The saturation field of a Heisenberg magnet on an infinite decorated chain of three sites per cell

Site i has spin sᵢ and spin vector Sᵢ (ħ = 1). H is the sum of h over all shifts of the site numbers by multiples of 3. When −BΣᵢ Sᵢᶻ is added, the fully polarized state is a ground state exactly when B ≥ B*. Enclose B* for
  (a) h = S₁·S₃ + S₁·S₄ + S₂·S₃ + S₂·S₄ + S₃·S₄, with spin 1 on sites 1 and 2; 1/2 on site 3
  (b) h = S₁·S₃ + S₁·S₄ + S₂·S₃ + S₂·S₄ + S₃·S₄, with all spins 1/2
  (c) h = 2S₁·S₃ + 2S₁·S₄ + S₂·S₃ + 2S₂·S₄ + S₃·S₄, with all spins 3/2
  (d) h = S₁·S₃ + 2S₁·S₄ + 2S₂·S₃ + 2S₂·S₄ + 3S₃·S₄, with all spins 1/2

Bounds are rounded outwards (lower ones down, upper ones up). Percentages come from the rounded numbers as printed.

(a) Put nᵢ = sᵢ − Sᵢᶻ ≥ 0 and let J be the couplings. Counted from the polarized state, the energy is Σ Jnᵢnⱼ + Σ (B − Σⱼ Jsⱼ)nᵢ plus the transverse exchange. With |A|² = A†A, that exchange is the cross part of W/2, where
  W = (1/2)|S₂⁺ + S₃⁺|² + (1/4)|S₂⁺ + 2S₃⁺|² + (1/4)|4S₂⁺ + S₄⁺|² + |S₁⁺ + S₃⁺ + S₄⁺|² + translates.
The rest of W is Σ κᵢSᵢ⁻Sᵢ⁺, and Sᵢ⁻Sᵢ⁺ = nᵢ(2sᵢ + 1 − nᵢ) ≤ 2sᵢnᵢ. Both W and Σ Jnᵢnⱼ are nonnegative and can be dropped. So no number of flips lowers the energy once B ≥ Σⱼ Jsⱼ + κᵢsᵢ at every site:
site | Σⱼ Jsⱼ | κᵢ | field
1 | 4 | 1/4 + 1 + 1 = 9/4 | 25/4
2 | 3/2 | 1/2 + 1/4 + 4 = 19/4 | 25/4
3 | 3 | 1/2 + 1 + 1 = 5/2 | 17/4
So B* ≤ 25/4.

One magnon, made by Σ uᵢSᵢ⁻, lowers the energy if B < Σ Jsᵢsⱼ(uᵢ − uⱼ)²/Σ sᵢuᵢ². With u = (4, 1, 0), changing sign from cell to cell,
  B* ≥ [4² + 8² + (1/2)·1² + 5²]/[4² + 1²] = 211/34 ≥ 6.2058.

Hence 6.2058 ≤ B* ≤ 6.25, a gap of 0.71% of the lower bound.

(b) Now
  W = |S₂⁺ + S₃⁺|² + (1/4)|4S₂⁺ + S₄⁺|² + |S₁⁺ + S₃⁺ + S₄⁺|² + translates.
It is enough that B reach these fields:
site | Σⱼ Jsⱼ | κᵢ | field
1 | 5/2 | 1/4 + 1 + 1 = 9/4 | 29/8
2 | 1 | 1 + 4 = 5 | 7/2
3 | 3/2 | 1 + 1 = 2 | 5/2
So B* ≤ 29/8.

With u = (4, 1, 0), changing sign from cell to cell,
  B* ≥ [(1/2)·4² + (1/4)·8² + (1/4)·1² + (1/4)·5²]/[(1/2)·4² + (1/2)·1²] = 61/17 ≥ 3.5882.

Hence 3.5882 ≤ B* ≤ 3.625, a gap of 1.0% of the lower bound.

(c) Now
  W = (1/4)|S₁⁺ + 4S₃⁺|² + |S₁⁺ + S₄⁺|² + |S₂⁺ + S₃⁺|² + (1/2)|4S₂⁺ + S₄⁺|² + |S₁⁺ + S₃⁺ + S₄⁺|² + translates.
It is enough that B reach these fields:
site | Σⱼ Jsⱼ | κᵢ | field
1 | 27/2 | 1/4 + 1 + 1 + 1/2 + 1 + 1 = 19/4 | 165/8
2 | 9/2 | 1 + 8 = 9 | 18
3 | 6 | 4 + 1 + 1 = 6 | 15
So B* ≤ 165/8.

With u = (8, 2, −1), changing sign from cell to cell,
  B* ≥ [(9/2)·9² + (9/2)·16² + (9/4)·3² + (9/2)·10² + (9/4)·7²]/[(3/2)·8² + (3/2)·2² + (3/2)·1²] = 466/23 ≥ 20.2608.

Hence 20.2608 ≤ B* ≤ 20.625, a gap of 1.8% of the lower bound.

(d) Now
  W = |S₁⁺ + S₄⁺|² + (1/3)|4S₂⁺ + S₄⁺|² + (1/3)|4S₃⁺ + S₄⁺|² + |S₁⁺ + S₃⁺ + S₄⁺|² + (2/9)|3S₂⁺ + 3S₃⁺ + S₄⁺|² + translates.
It is enough that B reach these fields:
site | Σⱼ Jsⱼ | κᵢ | field
1 | 5 | 1 + 1 + 1/3 + 1/3 + 1 + 1 + 2/9 = 44/9 | 67/9
2 | 2 | 16/3 + 2 = 22/3 | 17/3
3 | 3 | 16/3 + 1 + 2 = 25/3 | 43/6
So B* ≤ 67/9.

With u = (5, 1, 1), changing sign from cell to cell,
  B* ≥ [(1/4)·4² + (1/2)·10² + (5/4)·6²]/[(1/2)·5² + 1²] = 22/3 ≥ 7.3333.

Hence 7.3333 ≤ B* ≤ 7.4445, a gap of 1.5% of the lower bound.